A Jastrow factor for the transverse-field Ising model on a graph of eight sites and nine bonds

Each site has a spin ½ with Pauli matrices X, Y, Z, and a string is a product of these. Enclose the lowest eigenvalue E₀ of
  (a) H = 3Z₁Z₂ + Z₁Z₃ + Z₂Z₄ + 4Z₃Z₄ + 3Z₃Z₅ + Z₄Z₆ + 4Z₅Z₆ + Z₆Z₇ + 4Z₇Z₈ − 3X₁ − 3X₂ − 3X₃ − 2X₄ − 5X₅ − 5X₆ − 5X₇ − 2X₈
  (b) H = Z₁Z₂ + 4Z₁Z₃ + 4Z₂Z₄ + 3Z₃Z₄ + Z₃Z₅ + 3Z₄Z₆ + Z₅Z₆ + 3Z₆Z₇ + Z₇Z₈ − 2X₁ − X₂ − 2X₃ − 3X₄ − X₅ − 2X₆ − 2X₇ − 2X₈

Bounds are rounded outwards (lower ones down, upper ones up). Percentages come from the rounded numbers as printed.

(a) Call a bond broken if its ZZ term is positive, and let ψ be the product of a factor x for each broken bond. No off-diagonal element of H is positive, so the least value of Hψ/ψ is a lower bound (Barta). Flipping a spin multiplies ψ by x for each of its bonds that breaks, and by 1/x for each that heals. Divide the size of each ZZ coupling into shares for its first and second site. Then Hψ/ψ is a sum over sites of a field term, the coefficient of X times those factors, and a bond term, the shares of the broken bonds minus those of the others. Each site can be minimized separately. Take
bond | x | shares of its two sites
1–2 | 3/5 | 3/2, 3/2
1–3 | 7/8 | 3/4, 1/4
2–4 | 6/7 | 3/4, 1/4
3–4 | 3/5 | 5/2, 3/2
3–5 | 3/4 | 3/4, 9/4
4–6 | 6/7 | 1/4, 3/4
5–6 | 2/3 | 3/2, 5/2
6–7 | 7/8 | 1/2, 1/2
7–8 | 3/5 | 3, 1
Each line names a site's bonds, and gives its field term plus its bond term for every pattern, in binary order with 1 for broken (00, 01, 10, 11 for two bonds):
  site 1 (1–2, 1–3), x = (3/5, 7/8), shares (3/2, 3/4): −63/40 − 9/4, −72/35 − 3/4, −35/8 + 3/4, −40/7 + 9/4; least −153/40
  site 2 (1–2, 2–4), x = (3/5, 6/7), shares (3/2, 3/4): −54/35 − 9/4, −21/10 − 3/4, −30/7 + 3/4, −35/6 + 9/4; least −531/140
  site 3 (1–3, 3–4, 3–5), x = (7/8, 3/5, 3/4), shares (1/4, 5/2, 3/4): −189/160 − 7/2, −21/10 − 2, −105/32 + 3/2, −35/6 + 3, −54/35 − 3, −96/35 − 3/2, −30/7 + 2, −160/21 + 7/2; least −749/160
  site 4 (2–4, 3–4, 4–6), x = (6/7, 3/5, 6/7), shares (1/4, 3/2, 1/4): −216/245 − 2, −6/5 − 3/2, −120/49 + 1, −10/3 + 3/2, −6/5 − 3/2, −49/30 − 1, −10/3 + 3/2, −245/54 + 2; least −706/245
  site 5 (3–5, 5–6), x = (3/4, 2/3), shares (9/4, 3/2): −5/2 − 15/4, −45/8 − 3/4, −40/9 + 3/4, −10 + 15/4; least −51/8
  site 6 (4–6, 5–6, 6–7), x = (6/7, 2/3, 7/8), shares (3/4, 5/2, 1/2): −5/2 − 15/4, −160/49 − 11/4, −45/8 + 5/4, −360/49 + 9/4, −245/72 − 9/4, −40/9 − 5/4, −245/32 + 11/4, −10 + 15/4; least −25/4
  site 7 (6–7, 7–8), x = (7/8, 3/5), shares (1/2, 3): −21/8 − 7/2, −175/24 + 5/2, −24/7 − 5/2, −200/21 + 7/2; least −49/8
  site 8 (7–8), x = (3/5), shares (1): −6/5 − 1, −10/3 + 1; least −7/3
So E₀ ≥ −153/40 − 531/140 − 749/160 − 706/245 − 51/8 − 25/4 − 49/8 − 7/3 ≥ −36.2641.

For an upper bound, take these blocks side by side (unnormalized, with Z = 1 on ↑):
  |↑↑⟩ + |↑↓⟩ + 2|↓↑⟩ + |↓↓⟩ on sites 1 and 2, with ⟨X₁⟩ = ⟨X₂⟩ = 6/7, ⟨Z₁⟩ = ⟨Z₁Z₂⟩ = −3/7, ⟨Z₂⟩ = 3/7
  |↑↑⟩ + 4|↑↓⟩ + |↓↑⟩ + |↓↓⟩ on sites 3 and 4, with ⟨X₃⟩ = ⟨X₄⟩ = 10/19, ⟨Z₃⟩ = 15/19, ⟨Z₄⟩ = ⟨Z₃Z₄⟩ = −15/19
  |↑↑⟩ + |↑↓⟩ + 2|↓↑⟩ + |↓↓⟩ on sites 5 and 6, with ⟨X₅⟩ = ⟨X₆⟩ = 6/7, ⟨Z₅⟩ = ⟨Z₅Z₆⟩ = −3/7, ⟨Z₆⟩ = 3/7
  2|↑↑⟩ + 3|↑↓⟩ + 4|↓↑⟩ + 2|↓↓⟩ on sites 7 and 8, with ⟨X₇⟩ = ⟨X₈⟩ = 28/33, ⟨Z₇⟩ = −7/33, ⟨Z₇Z₈⟩ = −17/33
A term's mean is the product of its parts' means in the blocks. This gives ⟨H⟩ = 3·(−3/7) + (−3/7)·(15/19) + (3/7)·(−15/19) + 4·(−15/19) + 3·(15/19)·(−3/7) + (−15/19)·(3/7) + 4·(−3/7) + (3/7)·(−7/33) + 4·(−17/33) − 3·(6/7) − 3·(6/7) − 3·(10/19) − 2·(10/19) − 5·(6/7) − 5·(6/7) − 5·(28/33) − 2·(28/33) ≤ −32.6247.

Hence −36.2641 ≤ E₀ ≤ −32.6247, a gap of 11% of the trial energy's depth below the spectrum's mean (at 0). Numerically (uncertified) E₀ ≈ −33.4466, so the lower bound has 77% of the slack.

(b) Take
bond | x | shares of its two sites
1–2 | 3/5 | 3/4, 1/4
1–3 | 3/5 | 9/4, 7/4
2–4 | 1/2 | 5/4, 11/4
3–4 | 4/5 | 5/4, 7/4
3–5 | 3/5 | 1/2, 1/2
4–6 | 2/3 | 3/4, 9/4
5–6 | 4/5 | 1/2, 1/2
6–7 | 1/2 | 1, 2
7–8 | 3/4 | 1/4, 3/4
The site terms are
  site 1 (1–2, 1–3), x = (3/5, 3/5), shares (3/4, 9/4): −18/25 − 3, −2 + 3/2, −2 − 3/2, −50/9 + 3; least −93/25
  site 2 (1–2, 2–4), x = (3/5, 1/2), shares (1/4, 5/4): −3/10 − 3/2, −6/5 + 1, −5/6 − 1, −10/3 + 3/2; least −11/6
  site 3 (1–3, 3–4, 3–5), x = (3/5, 4/5, 3/5), shares (7/4, 5/4, 1/2): −72/125 − 7/2, −8/5 − 5/2, −9/10 − 1, −5/2, −8/5, −40/9 + 1, −5/2 + 5/2, −125/18 + 7/2; least −41/10
  site 4 (2–4, 3–4, 4–6), x = (1/2, 4/5, 2/3), shares (11/4, 7/4, 3/4): −4/5 − 21/4, −9/5 − 15/4, −5/4 − 7/4, −45/16 − 1/4, −16/5 + 1/4, −36/5 + 7/4, −5 + 15/4, −45/4 + 21/4; least −121/20
  site 5 (3–5, 5–6), x = (3/5, 4/5), shares (1/2, 1/2): −12/25 − 1, −3/4, −4/3, −25/12 + 1; least −37/25
  site 6 (4–6, 5–6, 6–7), x = (2/3, 4/5, 1/2), shares (9/4, 1/2, 1): −8/15 − 15/4, −32/15 − 7/4, −5/6 − 11/4, −10/3 − 3/4, −6/5 + 3/4, −24/5 + 11/4, −15/8 + 7/4, −15/2 + 15/4; least −257/60
  site 7 (6–7, 7–8), x = (1/2, 3/4), shares (2, 1/4): −3/4 − 9/4, −4/3 − 7/4, −3 + 7/4, −16/3 + 9/4; least −37/12
  site 8 (7–8), x = (3/4), shares (3/4): −3/2 − 3/4, −8/3 + 3/4; least −9/4
So E₀ ≥ −93/25 − 11/6 − 41/10 − 121/20 − 37/25 − 257/60 − 37/12 − 9/4 = −134/5 = −26.8.

For an upper bound, take these blocks side by side:
  |↑↑⟩ + 6|↑↓⟩ + |↓↓⟩ on sites 1 and 2, with ⟨X₁⟩ = ⟨X₂⟩ = 6/19, ⟨Z₁⟩ = 18/19, ⟨Z₂⟩ = −18/19, ⟨Z₁Z₂⟩ = −17/19
  |↑↑⟩ + 7|↓↑⟩ + |↓↓⟩ on sites 3 and 4, with ⟨X₃⟩ = ⟨X₄⟩ = 14/51, ⟨Z₃⟩ = −49/51, ⟨Z₄⟩ = 49/51, ⟨Z₃Z₄⟩ = −47/51
  4|↑⟩ + |↓⟩ on site 5, with ⟨X₅⟩ = 8/17, ⟨Z₅⟩ = 15/17
  |↑↑⟩ + |↑↓⟩ + 7|↓↑⟩ + 2|↓↓⟩ on sites 6 and 7, with ⟨X₆⟩ = 18/55, ⟨Z₆⟩ = −51/55, ⟨X₇⟩ = 6/11, ⟨Z₇⟩ = 9/11, ⟨Z₆Z₇⟩ = −9/11
  2|↑⟩ + 3|↓⟩ on site 8, with ⟨X₈⟩ = 12/13, ⟨Z₈⟩ = −5/13
This gives ⟨H⟩ = −17/19 + 4·(18/19)·(−49/51) + 4·(−18/19)·(49/51) + 3·(−47/51) + (−49/51)·(15/17) + 3·(49/51)·(−51/55) + (15/17)·(−51/55) + 3·(−9/11) + (9/11)·(−5/13) − 2·(6/19) − 6/19 − 2·(14/51) − 3·(14/51) − 8/17 − 2·(18/55) − 2·(6/11) − 2·(12/13) ≤ −24.4311.

Hence −26.8 ≤ E₀ ≤ −24.4311, a gap of 9.7% of the trial energy's depth below the spectrum's mean (at 0). Numerically E₀ ≈ −24.6165, so the lower bound has 92% of the slack.